Ground-state bootstrap of a chain of quartic oscillators

On the whole of ℝ³, with ħ = 1, H = ½(p_x² + p_y² + p_z²) + V and
  V = (x⁴ + y⁴ + z⁴) + 0.1[(x − y)⁴ + (y − z)⁴].
Bound the ground energy E₀ on both sides.

Bounds, including derived ones, are rounded outwards (lower ones down, upper ones up). Widths, growth factors and percentages come from the printed numbers, and keep two significant digits.

Expanded, V = 1.1x⁴ − 0.4x³y + 0.6x²y² − 0.4xy³ + 1.2y⁴ − 0.4y³z + 0.6y²z² − 0.4yz³ + 1.1z⁴. The ground state is invariant under (x, y, z) → (−x, −y, −z) and (x, z) → (z, x). The partial derivatives of V are
  V_x = 4.4x³ − 1.2x²y + 1.2xy² − 0.4y³
  V_y = −0.4x³ + 1.2x²y − 1.2xy² + 4.8y³ − 1.2y²z + 1.2yz² − 0.4z³
  V_z = −0.4y³ + 1.2y²z − 1.2yz² + 4.4z³
Stationarity, ⟨[H, O]⟩ = 0, gives
  O = xp_x: ⟨p_x²⟩ = 4.4⟨x⁴⟩ − 1.2⟨x³y⟩ + 1.2⟨x²y²⟩ − 0.4⟨xy³⟩
  O = yp_y: ⟨p_y²⟩ = −0.4⟨x³y⟩ + 1.2⟨x²y²⟩ − 1.2⟨xy³⟩ + 4.8⟨y⁴⟩ − 1.2⟨y³z⟩ + 1.2⟨y²z²⟩ − 0.4⟨yz³⟩
  O = xp_y − yp_x: −0.4⟨x⁴⟩ − 3.2⟨x³y⟩ + 3.6⟨xy³⟩ − 1.2⟨xy²z⟩ + 1.2⟨xyz²⟩ − 0.4⟨xz³⟩ + 0.4⟨y⁴⟩ = 0
  O = yp_z − zp_y: 0.4⟨x³z⟩ − 1.2⟨x²yz⟩ + 1.2⟨xy²z⟩ − 0.4⟨y⁴⟩ − 3.6⟨y³z⟩ + 3.2⟨yz³⟩ + 0.4⟨z⁴⟩ = 0
So E₀ = ⟨ε⟩, with ε = 3.3x⁴ − 1.2x³y + 1.8x²y² − 1.2xy³ + 3.6y⁴ − 1.2y³z + 1.8y²z² − 1.2yz³ + 3.3z⁴.

Every state has ⟨O†O⟩ ≥ 0, and the ground state also has ⟨O†[H, O]⟩ ≥ 0, as O cannot lower its energy. For O = ∂_x + W, with a polynomial W, these are ⟨P⟩ ≥ 0 and ⟨N⟩ ≥ 0, where
  P = xV_x + W² − W_x, N = ½V_xx − 2WV_x + 0.5|∇W|², and likewise in the other variables.

From below:
  O = ∂_x + 1.4x − 0.1y: P₁ = 4.4x⁴ − 1.2x³y + 1.2x²y² − 0.4xy³ + 1.96x² − 0.28xy + 0.01y² − 1.4
  O = ∂_y − 0.1x + 1.5y − 0.1z: P₂ = −0.4x³y + 1.2x²y² − 1.2xy³ + 4.8y⁴ − 1.2y³z + 1.2y²z² − 0.4yz³ + 0.01x² − 0.3xy + 0.02xz + 2.25y² − 0.3yz + 0.01z² − 1.5
  O = ∂_z − 0.1y + 1.4z: P₃ = −0.4y³z + 1.2y²z² − 1.2yz³ + 4.4z⁴ + 0.01y² − 0.28yz + 1.96z² − 1.4
  ε − 0.5P₁ − 0.5P₂ − 0.5P₃ = 1.1x⁴ − 0.4x³y + 0.6x²y² − 0.4xy³ + 1.2y⁴ − 0.4y³z + 0.6y²z² − 0.4yz³ + 1.1z⁴ − 0.985x² + 0.29xy − 0.01xz − 1.135y² + 0.29yz − 0.985z² + 2.15
This equals 1.57 + vᵀGv, where the positive pivots of G's Gaussian elimination show that it is a sum of squares:
  v = (z², yz, y², xz, xy, x², 1), G = [1.1, −0.2, 0.25, 0, −0.01, −0.02, −0.4925; −0.2, 0.1, −0.2, 0.01, 0.006, −0.01, 0.145; 0.25, −0.2, 1.2, −0.006, −0.2, 0.25, −0.5675; 0, 0.01, −0.006, 0.04, 0.01, 0, −0.005; −0.01, 0.006, −0.2, 0.01, 0.1, −0.2, 0.145; −0.02, −0.01, 0.25, 0, −0.2, 1.1, −0.4925; −0.4925, 0.145, −0.5675, −0.005, 0.145, −0.4925, 0.58], pivots ≈ 1.1, 0.064, 0.77, 0.038, 0.049, 0.61, 0.022
Hence E₀ ≥ 1.57.

From above:
  O = ∂_x + 2.7x: N₄ = −23.76x⁴ + 6.48x³y − 6.48x²y² + 2.16xy³ + 6.6x² − 1.2xy + 0.6y² + 3.645
  O = ∂_y + 2.7y: N₅ = 2.16x³y − 6.48x²y² + 6.48xy³ − 25.92y⁴ + 6.48y³z − 6.48y²z² + 2.16yz³ + 0.6x² − 1.2xy + 7.2y² − 1.2yz + 0.6z² + 3.645
  O = ∂_z + 2.7z: N₆ = 2.16y³z − 6.48y²z² + 6.48yz³ − 23.76z⁴ + 0.6y² − 1.2yz + 6.6z² + 3.645
  −ε − 0.2N₄ − 0.2N₅ − 0.2N₆ = 1.452x⁴ − 0.528x³y + 0.792x²y² − 0.528xy³ + 1.584y⁴ − 0.528y³z + 0.792y²z² − 0.528yz³ + 1.452z⁴ − 1.44x² + 0.48xy − 1.68y² + 0.48yz − 1.44z² − 2.187
This equals −3.16 + vᵀGv:
  v = (z², yz, y², xy, x², 1), G = [1.452, −0.264, 0.3, 0, 0, −0.72; −0.264, 0.192, −0.264, 0, 0, 0.24; 0.3, −0.264, 1.584, −0.264, 0.3, −0.84; 0, 0, −0.264, 0.192, −0.264, 0.24; 0, 0, 0.3, −0.264, 1.452, −0.72; −0.72, 0.24, −0.84, 0.24, −0.72, 0.973], pivots ≈ 1.5, 0.14, 1.2, 0.13, 1.1, 0.034
Hence E₀ ≤ 3.16.

Give weight 1 to x, y and z and weight 2 to each momentum. Both conditions, for all O up to a total weight, and stationarity, for products of two such O, form a semidefinite program in the moments. Its least and greatest ⟨H⟩ bound E₀, and its duals are checked exactly. The width between the bounds is relative to the zero-point energy, E₀ − min V ≈ 2.16.

constraints | free moments | lower | upper | width | seconds
⟨V⟩ with position moments only | 13 | 0 | none | — | 0.04
weight 2, without ⟨O†[H, O]⟩ ≥ 0 | 12 | 1.61 | none | — | 0.04
weight 2 (13 operators) | 12 | 1.61 | 3.01 | 0.65 | 0.07
weight 3 (32 operators) | 32 | 2.1569 | 2.226 | 0.032 | 0.2
weight 4 (71 operators) | 65 | 2.162100 | 2.16311 | 4.7×10⁻⁴ | 1
weight 5 (140 operators) | 129 | 2.16212554 | 2.1621270 | 6.8×10⁻⁷ | 7
weight 6 (259 operators) | 225 | 2.16212561 | 2.16212563 | 9.3×10⁻⁹ | 73

Trial states give E₀ ≤ 2.175 (Hartree product) and E₀ ≤ 2.16212562 (24 oscillator states a variable). The bootstrap's upper bound passes the first at weight 4.

With constraints left out at weight 4, each bound's distance from the opposite end of the best interval, [2.16212561, 2.16212562], grows by the factor in brackets:

restriction | lower | upper
no product of two momenta | 2.16191 (×8.4) | 2.1632 (×1.1)
no O above weight 2 mixes variables | 2.1545 (×300) | 2.180 (×18)
no O above weight 2 mixes three variables | 2.162099 (×1.0) | 2.1632 (×1.1)
⟨O†O⟩ only to weight 3 | 2.1572 (×190) | 2.182 (×20)
no O of weight 4 acts on y | 2.1602 (×75) | 2.187 (×25)

The same constraints bound other means. The further columns are uncertified.

mean of | certified at weight 4 | a loose optimum at weight 2, without ⟨O†[H, O]⟩ ≥ 0 | Hartree product state
x² | [0.27141, 0.27209] | 0.3620 | 0.27
y² | [0.25798, 0.25855] | 0.33 | 0.25
xy | [0.01924, 0.01956] | 0.023 | 0 within 10⁻⁴
xz | [0.00207, 0.00244] | 0.0038 | 0 within 10⁻⁴
x⁴ | [0.20094, 0.20115] | 0.1338 | 0.20
p_x² | [0.94334, 0.94392] | 0.69 | 0.95

The loose optimum has ⟨x⁴⟩/⟨x²⟩² = 1.02, while the true ratio is in [2.714, 2.731]. The covariance of x and y is in [0.01924, 0.01956], so they are correlated. A Gaussian with variances 0.26, 0.25 and 0.26 gives E₀ ≤ 2.2107, above the best upper bound by 2.2% of the zero-point energy.